Sums of squares for a spin-½ chain with XYY, YYX, ZZ and Z terms

Each site n ∈ ℤ has a spin ½, with Pauli matrices Xₙ, Yₙ, Zₙ, and

H = Σₙ [XₙYₙ₊₁Yₙ₊₂ + YₙYₙ₊₁Xₙ₊₂ − 0.25 ZₙZₙ₊₁ − Zₙ].

Bound the ground-state energy per site, e, by writing H as a constant plus squares.

Bounds are rounded outwards (lower ones down, upper ones up). Gaps come from the printed numbers.

Term by term, e ≥ −3.25. Anticommuting terms do better, with a term shared among its translates where that helps: ((1/3)X₁Y₂Y₃ + (1/3)X₂Y₃Y₄ + (1/3)X₃Y₄Y₅ − Z₃)² = 4/3 and ((1/3)Y₁Y₂X₃ + (1/3)Y₂Y₃X₄ + (1/3)Y₃Y₄X₅)² = 1/3, which leaves −0.25Z₁Z₂, so e ≥ −√(4/3) − 0.25 − √(1/3) ≥ −1.983.

A square A†A has a nonnegative mean, and a Pauli string's lies in [−1, 1]. Write ≃ for equality once summed over translates.
A = 12 − 8Z₃ + 5X₁Y₂Y₃ + 5X₂Y₃Y₄ + 5X₃Y₄Y₅ has A†A = 283 − 192Z₃ + 120X₁Y₂Y₃ + 120X₂Y₃Y₄ + 120X₃Y₄Y₅ ≃ 283 − 192Z₁ + 360X₁Y₂Y₃.
B = 12 − 8Z₃ + 5Y₁Y₂X₃ + 5Y₂Y₃X₄ + 5Y₃Y₄X₅ has B†B = 283 − 192Z₃ + 120Y₁Y₂X₃ + 120Y₂Y₃X₄ + 120Y₃Y₄X₅ ≃ 283 − 192Z₁ + 360Y₁Y₂X₃.
C = 9 − Z₂ − 7Z₁Z₂ + 2X₂Y₃Y₄ + 2Y₂Y₃X₄ has C†C = 139 + 14Z₁ − 18Z₂ − 126Z₁Z₂ + 8Z₂Z₄ + 36X₂Y₃Y₄ + 36Y₂Y₃X₄ ≃ 139 − 4Z₁ − 126Z₁Z₂ + 8Z₁Z₃ + 36X₁Y₂Y₃ + 36Y₁Y₂X₃.
The summand of H is then ≃ 0.00258 A†A + 0.00258 B†B + 0.002 C†C − 1.73828 − 0.00128 Z₁ + 0.002 Z₁Z₂ − 0.016 Z₁Z₃ − 0.0008 X₁Y₂Y₃ − 0.0008 Y₁Y₂X₃, so e ≥ −1.75916, after subtracting the sizes of the leftover strings.

Matrix-product states of bond dimension χ give e ≤ −1.487 (χ = 2), −1.6899 (χ = 4), −1.6918 (χ = 8) and −1.6919 (χ = 16 to 32). From its unrounded means, the best has ⟨A†A⟩ = 7.45, ⟨B†B⟩ = 7.45 and ⟨C†C⟩ = 8.9. With their weights these contribute 0.0192 + 0.0192 + 0.0178 = 0.0562 to its excess of about 0.0673 over −1.75916, and the leftover strings the rest. The best product state found has −1.2500, which puts the correlation energy at about 0.4419. Gaps to −1.6919 below are fractions of that.

A semidefinite program finds the best squares built from all strings, of limited length, in a window of sites, with leftover terms of H bounded by their size:

most factors | most sites spanned | window | strings | e ≥ | gap | time
1 | 1 | 4 | 13 | −3.25 | 353% | 0.02 s
1 | 1 | 12 | 37 | −3.25 | 353% | 0.02 s
2 | 2 | 4 | 40 | −1.899 | 47% | 0.03 s
2 | 2 | 10 | 112 | −1.811 | 27% | 0.08 s
2 | 3 | 6 | 100 | −1.748 | 13% | 0.06 s
3 | 3 | 4 | 112 | −1.770 | 18% | 0.05 s
3 | 3 | 6 | 208 | −1.733 | 9.3% | 0.2 s
2 | 3 | 10 | 184 | −1.726 | 7.7% | 0.1 s
3 | 3 | 8 | 304 | −1.7016 | 2.2% | 0.8 s
3 | 3 | 12 | 496 | −1.6976 | 1.3% | 7 s
3 | 4 | 6 | 397 | −1.733 | 9.3% | 0.7 s
4 | 4 | 6 | 640 | −1.733 | 9.3% | 2 s

So −1.6976 ≤ e ≤ −1.6919. The lower bound comes from the row (3, 3, 12), by a separate certificate that is not printed. The row (2, 3, 10) falls from −1.726 to −1.761 when the squares may not use Yₙ anywhere, −1.738 without XₙYₙ₊₁, −1.738 without YₙXₙ₊₁, −1.733 without Xₙ, −1.733 without ZₙXₙ₊₁, −1.733 without XₙZₙ₊₁, −1.730 without ZₙYₙ₊₁ and −1.730 without YₙZₙ₊₁. Other strings, which it uses no more than these, were not tested.

uncertified mean | best row's optimum | trial state
XₙYₙ₊₁Yₙ₊₂ | −0.373 | −0.362
YₙYₙ₊₁Xₙ₊₂ | −0.373 | −0.362
ZₙZₙ₊₁ | 0.838 | 0.846
Zₙ | 0.742 | 0.756
ZₙZₙ₊₂ | 0.692 | 0.700